Density-matrix conditions for a pentagonal pyramid in the Hubbard model

The six sites have one orbital each, and the 10 bonds are 1–2–3–4–5–6, 1–5, 1–6, 2–6, 3–6 and 4–6. The Hamiltonian is H = −t Σ hᵢⱼ + U Σ nᵢ↑nᵢ↓, where hᵢⱼ = Σσ (c†ᵢσ cⱼσ + h.c.) hops along a bond. Here t = 1 and U = 4, so energies are in units of t.

We bound E₀, the lowest energy of this finite lattice model with four electrons and any spin, by minimizing ⟨H⟩ under conditions that every two-electron density matrix obeys. The dual solutions are verified in interval arithmetic.

Bounds are rounded outwards (lower ones down, upper ones up). Gaps, gains and their percentages come from the printed numbers, and those marked ≤ are rounded up.

The one-electron levels are −3.449, −0.618 (twice), 1.449 and 1.618 (twice), so four free electrons leave an open shell, with two in the two orbitals at −0.618. The best determinant found, with Sᶻ = 1, gives E₀ ≤ −6.358 and a numerical eigenvector of spin 1 over 225 determinants gives E₀ ≤ −6.772, a correlation energy of 0.414.

Averaged over spin rotations and the 10 permutations of the sites that preserve H, the one- and two-electron density matrices have 56 distinct entries, which fix ⟨H⟩ and are tied by ⟨Σnᵢ⟩ = 4 and ⟨c†c(Σnᵢ − 4)⟩ = 0. Condition D asks for ⟨A†A⟩ ≥ 0 for every combination A of products cc, which gives blocks of 21 singlet and 15 triplet pairs. Alone, it lets all 6 electron pairs take the ground state of two electrons with the one-body terms divided by 3. That energy is at least −1.9922 for a singlet and −1.3559 for a triplet, so E₀ ≥ 6×(−1.9922) = −11.9532. This puts 3.72 electrons in one orbital.

Q does the same for c†c†, and G for c†c less a constant, with 36 charge and 36 spin operators. T1 and T2 ask for ⟨A†A + AA†⟩ ≥ 0 with A made of ccc or of c†cc, in which three-electron terms cancel; T2 has 216 spin-½ and 90 spin-3/2 operators. Symmetry splits the blocks further.

conditions | largest block | seconds | E₀ ≥ | gap/correlation energy
DQ | 13 | 0.06 | −7.374 | 145%
DG | 20 | 0.1 | −6.969 | 48%
DQG | 20 | 0.1 | −6.948 | 43%
DQG + T1 | 36 | 0.2 | −6.913 | 34%
DQG + T2 terms within a bond | 37 | 0.1 | −6.948 | 43%
DQG + T2 terms on any two sites | 52 | 0.2 | −6.941 | 41%
DQG + T1 + T2 | 112 | 0.9 | −6.819 | 11%

The optima found violate the missing conditions by these lowest eigenvalues, for A with a unit vector of coefficients over distinct products of spin orbitals.

optimum | Q (singlet, triplet) | G (charge, spin) | T1 (spin ½, 3/2) | T2 (spin ½, 3/2)
D | −0.90, −0.90 | −0.28, −3.7 | −0.94, −0.94 | −3.7, −3.7
DQ | imposed | −0.088, −0.066 | −0.058, −0.023 | −0.13, −0.11
DG | −0.047, ≥ 0 | imposed | −0.058, ≥ 0 | −0.095, −0.017
DQG | imposed | imposed | −0.014, ≥ 0 | −0.033, −0.017
DQG + T1 | imposed | imposed | imposed | −0.018, −0.017

A most violated T2 operator at the DQG optimum has 1%, 47% and 52% of its weight on one, two and three sites. Of the 0.129 that T1 and T2 gain together, T1 alone brings 27% and T2 within bonds 0%. Taking one block out of DQG lowers its unrounded bound by 0.561 for D's singlets, 0.255 for G's spin block, 0.066 for G's charge block, 0.020 for Q's singlets and 0.015 for D's triplets, and by under 0.001 for Q's triplets. Some of the uncertified optimal moments compare with the symmetry-averaged trial state's as follows.

moment | DQ | DQG | all five | trial state
⟨n₁⟩ | 0.677 | 0.679 | 0.677 | 0.678
⟨n₆⟩ | 0.613 | 0.605 | 0.614 | 0.610
⟨n₁↑n₁↓⟩ | 0.012 | 0.027 | 0.034 | 0.036
⟨n₆↑n₆↓⟩ | 0.020 | 0.044 | 0.050 | 0.053
⟨h₁₂⟩ | 0.760 | 0.760 | 0.760 | 0.764
⟨h₁₆⟩ | 0.779 | 0.773 | 0.779 | 0.777
⟨S₁·S₂⟩ | −0.077 | −0.045 | −0.050 | −0.033
⟨S₁·S₆⟩ | −0.137 | −0.104 | −0.098 | −0.096
natural occupation 1 | 1.953 | 1.924 | 1.931 | 1.920
natural occupation 2 | 0.953 | 0.980 | 0.978 | 0.994
natural occupation 3 | 0.953 | 0.980 | 0.978 | 0.994
natural occupation 4 | 0.047 | 0.039 | 0.039 | 0.033

As the electron number N varies, the first three rungs give these lower bounds.

N | best determinant | trial spin | E₀ ≤ | DQ | DG | DQG | last gap/correlation energy
2 | −6.17478 | 0 | −6.38274 | −6.38276 | −6.38275 | −6.38275 | ≤0.01%
3 | −6.276 | 1/2 | −6.606 | −6.979 | −6.716 | −6.716 | 33%
4 | −6.358 | 1 | −6.772 | −7.374 | −6.969 | −6.948 | 43%
5 | −5.198 | 1/2 | −5.955 | −7.071 | −6.469 | −6.437 | 64%
6 | −3.243 | 0 | −4.425 | −5.775 | −5.022 | −4.979 | 47%